Exactly solvable pieces for the spin-1 Heisenberg model on a six-coordinated hexagonal net, J = (2/3, 1)

Spins 1 sit on an infinite six-coordinated hexagonal net. Its 3D cell has three sites (A1 to A3), and A2(−1,−1,0) is A2 shifted by (−1,−1,0) cells. Each cell's nine bonds form two symmetry classes:
class 1, J₁ = 2/3: A1–A2, A1–A2(−1,−1,0), A1–A3(0,0,1), A1–A3(−1,0,1), A2–A3, A2–A3(0,1,0) (making a connected net)
class 2, J₂ = 1: A1–A1(2,1,0), A2–A2(1,2,0), A3–A3(1,−1,0) (making chains)
H = Σ J Sᵢ·Sⱼ counts each bond once, with ħ = 1. Bound the ground-state energy per site, e.

Decimal bounds are rounded outwards (lower ones down, upper ones up). Gaps and percentages come from the printed numbers.

Let cₖ be the mean of ⟨S·S⟩ over class k. The classes have 2 and 1 bonds per site, so e = (4/3)c₁ + c₂. An operator inequality on a small piece, averaged over its symmetry copies, constrains c₁ and c₂ in any state. Minimizing e under such constraints gives a lower bound. A piece's sites are numbered as listed, and a sum of spins shares its letter with its quantum number.

Single bonds allow −2 ≤ c₁, c₂ ≤ 1, so e ≥ −14/3, with the optimum c = (−2, −2).

Stars.
(a) On the four-arm star {A1, A2, A3(0,0,1), A1(2,1,0), A1(−2,−1,0)}, K = S₂+S₃+S₄+S₅ and T = S₁+K give S₁·K = (1/2)T(T+1) − (1/2)K(K+1) − 1, with minimum −5 at (K, T) = (4, 3) (next −4 at (3, 2), then −3 at (2, 1)). Its bonds 1–2, 1–3 (class 1) and 1–4, 1–5 (class 2) give 2c₁ + 2c₂ ≥ −5, which the last optimum's −8 violates.
(b) On the six-arm star {A1, A2, A3(0,0,1), A2(−1,−1,0), A3(−1,0,1), A1(2,1,0), A1(−2,−1,0)}, K = S₂+…+S₇ and T = S₁+K give S₁·K = (1/2)T(T+1) − (1/2)K(K+1) − 1, with minimum −7 at (K, T) = (6, 5) (next −6 at (5, 4), then −5 at (4, 3)). Its bonds 1–2, 1–3, 1–4, 1–5 (class 1) and 1–6, 1–7 (class 2) give 4c₁ + 2c₂ ≥ −7, which the last optimum's −12 violates.
By (a) and (b), e = (1/3)(2c₁ + 2c₂) + (1/6)(4c₁ + 2c₂) ≥ −5/3 − 7/6 = −17/6, now at c = (−1, −3/2).

Trial states give upper bounds.
Point the spins in a plane, with A1 at 0°, A2 at 120°, A3 at 0°, and turn them by 0°, 255° and 180° per cell along the three axes. Then c₁ = (1/3)cos 120° + (1/3)cos 135° + (1/3)cos 180° and c₂ = (2/3)cos 105° + (1/3)cos 150°, so e ≤ −1.4421.
Put A3 down and A1 and A2 up, reversing with each step along the second axis. Then 4 of 6 and 2 of 3 bonds are antiparallel, so c = (−1/3, −1/3) and e ≤ −7/9 < −0.7777.
On each antiparallel bond, with i up and j down, now apply exp(−2iθ SˣᵢSʸⱼ), and write s = sin θ, u = cos θ. These gates commute, and a partner of spin S shortens a site's mean spin by u^(2S). Summing 2S over a site's partners gives m = 10 (A1, A3) and 4 (A2). With g = uᵐ⁻¹, a gated bond's ⟨S·S⟩ is multiplied by gᵢgⱼ + s(gᵢ + gⱼ), and any other's by u^(2S) for each partner that its ends don't share:
  c₁ = −(1/3)u¹² + (1/3)u¹⁴ − (1/3)u¹⁸ − (1/3)su³ − su⁹
  c₂ = (1/3)u⁸ − (2/3)u¹⁸ − (4/3)su⁹
At s = 0.17, c ≈ (−0.4673, −0.4142) and e ≤ −1.0372.

Each row keeps the pieces above it, except in the last column. Gaps run from the exact fractions above to the −1.4421 of the coplanar state, relative to its magnitude.
pieces added | inequalities kept for these pieces (the strongest for each left side) | e ≥ | gap | e ≥ from these and single bonds
single bonds | 4 | −4.6667 | 224% | −4.6667
stars | 6 | −2.8334 | 96% | −2.8334
Of the inequalities kept in all rows together, four aren't printed above, as no bound in the table needs them.

So −2.8334 ≤ e ≤ −1.4421. The coplanar state, with c ≈ (−0.7357, −0.4612), leaves slack 2.6062 in (a) and 3.1348 in (b). Multiplied by 1/3 and 1/6, that is 62% and 38% of the gap of 1.3913. With e ≤ −1.4421, the inequalities above force c₁ ≤ 0.419.

Varying J₁ alone also uses:
  2c₂ ≥ −3, from equal weights on the two-arm star {A1, A1(2,1,0), A1(−2,−1,0)}
  4c₁ ≥ −5, from equal weights on the four-arm star {A1, A2, A3(0,0,1), A2(−1,−1,0), A3(−1,0,1)}
The bound is then a broken line:
J₁ | optimal c | e ≥
0 to 1 | (−1, −3/2) | −3/2 − 2J₁
1 to 2 | (−5/4, −1) | −1 − (5/2)J₁